Casimir bounds for Cr₁₁ as an 11-site fragment of the square lattice

All 11 sites are Cr³⁺ (s = 3/2). H = Σ J Sᵢ·Sⱼ over 12 bonds (model values, cm⁻¹):
J = 20 on 3–4, 3–6, 6–9, 8–9
J = 6 on 1–2, 1–4, 2–5, 4–5, 7–8, 7–10, 8–11, 10–11
Bound E₀, the lowest of its 4,194,304 energies, by splitting H into solvable pieces.

Bounds are rounded outwards (lower ones down, upper ones up). Gaps, the slack and its shares come from the printed numbers.

If H is a sum of pieces, E₀ is at least the sum of their lowest eigenvalues. S(A) sums the spins on the sites A, so S(A)² = Σ s(s+1) + 2Σ Sᵢ·Sⱼ. Two such spins of sizes a and b, coupled to c (written a ⊗ b → c), have S(A)·S(B) = [c(c+1) − a(a+1) − b(b+1)]/2. Images are under the 8 symmetries generated by (7 11), (1 5) and (1 7)(2 10)(3 9)(4 8)(5 11).

Minimizing each bond, E₀ ≥ −8×6×(3/2)×(3/2 + 1) − 4×20×(3/2)×(3/2 + 1) = −480. That would need S₄·S(1,3,5) = −3×3.75 = −11.25, below its minimum −8.25.

A star is a site with some of its neighbours. A linear program shares the couplings among stars:
  6 S₄·S(1,3,5) ≥ −6×(3/2)×(9/2 + 1) = −49.5; likewise S₈·S(7,9,11)
  6 S₂·S(1,5) ≥ −6×(3/2)×(3 + 1) = −36; likewise S₁₀·S(7,11)
  14 S₃·S(4,6) ≥ −14×(3/2)×(3 + 1) = −84; likewise S₉·S(6,8)
  6 S₆·S(3,9) ≥ −6×(3/2)×(3 + 1) = −36
Pairs in several pieces get their full J: 14 + 6 = 20 on 3–4, 3–6 (and pairs equivalent by symmetry). So E₀ ≥ −2×49.5 − 2×36 − 2×84 − 36 = −375. Bicliques such as S(1,5)·S(2,4) gain nothing.

Any state's mean energy bounds E₀ from above. A collinear state with 2, 4, 6, 8, 10 down satisfies every bond and gives −4×45 − 8×13.5 = −288. In a coupled state Sᵢ acts as gᵢS(A) (projection theorem), with g = 1 at first. Joining A to B adds the energy K times the product S(A)·S(B), where K = Σ J gᵢgⱼ over the bonds between them:
  Align S(1,5) to 3: g = 1/2.
  Align S(7,11) to 3: g = 1/2.
  S(1,5) with S₂, 3 ⊗ 3/2 → 3/2: product (3.75 − 12 − 3.75)/2 = −6, K = 2×6×(1/2) = 6, energy −36; g scales by (12 − 6)/3.75 = 8/5 and −3/5.
  S(1,2,5) with S₃, 3/2 ⊗ 3/2 → 3: product (12 − 3.75 − 3.75)/2 = 2.25, K = 0, energy 0; g scales by 1/2 and 1/2.
  S(7,11) with S₁₀, 3 ⊗ 3/2 → 3/2: product (3.75 − 12 − 3.75)/2 = −6, K = 2×6×(1/2) = 6, energy −36; g scales by (12 − 6)/3.75 = 8/5 and −3/5.
  S(1,2,3,5) with S₄, 3 ⊗ 3/2 → 3/2: product (3.75 − 12 − 3.75)/2 = −6, K = 2×6×(2/5) + 20×(1/2) = 14.8, energy −88.8; g scales by (12 − 6)/3.75 = 8/5 and −3/5.
  S(1…5) with S₉, 3/2 ⊗ 3/2 → 3: product (12 − 3.75 − 3.75)/2 = 2.25, K = 0, energy 0; g scales by 1/2 and 1/2.
  S(1…5,9) with S₆, 3 ⊗ 3/2 → 3/2: product (3.75 − 12 − 3.75)/2 = −6, K = 20×(2/5) + 20×(1/2) = 18, energy −108; g scales by (12 − 6)/3.75 = 8/5 and −3/5.
  S(1…6,9) with S(7,10,11), 3/2 ⊗ 3/2 → 3: product (12 − 3.75 − 3.75)/2 = 2.25, K = 0, energy 0; g scales by 1/2 and 1/2.
  S(1…7,9,10,11) with S₈, 3 ⊗ 3/2 → 3/2: product (3.75 − 12 − 3.75)/2 = −6, K = 2×6×(2/5) + 20×(2/5) = 12.8, energy −76.8.
So E₀ ≤ −2×36 − 88.8 − 108 − 76.8 = −345.6, with S = 3/2.

method | certified E₀ | relative gap to −358.62
12 bonds | ≥ −480.00 | 34%
+ 17 stars | ≥ −375.00 | 4.6%
+ 2 bicliques | ≥ −375.00 | 4.6%
+ mixtures of S(A)², S(B)², S(A)·S(B) on pairs, ≤ 6 connected sites, stars or bicliques (0.1 s) | ≥ −375.00 | 4.6%
SDP, ⟨O†O⟩ ≥ 0 for O linear in the spins (21 moments, <0.1 s) | ≥ −480.01 | 34%
SDP, O quadratic (442 moments, 0.5 s) | ≥ −360.65 | 0.57%
collinear | ≤ −288.00 | 20%
coupled | ≤ −345.60 | 3.6%
matrix-product state (80 multiplets kept, S = 3/2, 0.9 s) | ≤ −358.62 | 0

Uncertified ⟨Sᵢ·Sⱼ⟩, averaged over images, in the matrix-product state (coupled state in brackets): −2.97 (−3.00) on 1–2, −2.42 (−2.40) on 1–4, −2.92 (−2.70) on 3–4, −2.81 (−2.70) on 3–6. The last split's slack, −358.62 + 375 = 16.38, divides among its pieces by how far their means in that state (from unrounded correlations) exceed their minima:
piece | mean | minimum | share with images
14 S₃·S(4,6) | −80.24 | −84 | 46%
6 S₄·S(1,3,5) | −46.6 | −49.5 | 35%
6 S₆·S(3,9) | −33.7 | −36 | 14%
6 S₂·S(1,5) | −35.62 | −36 | 5%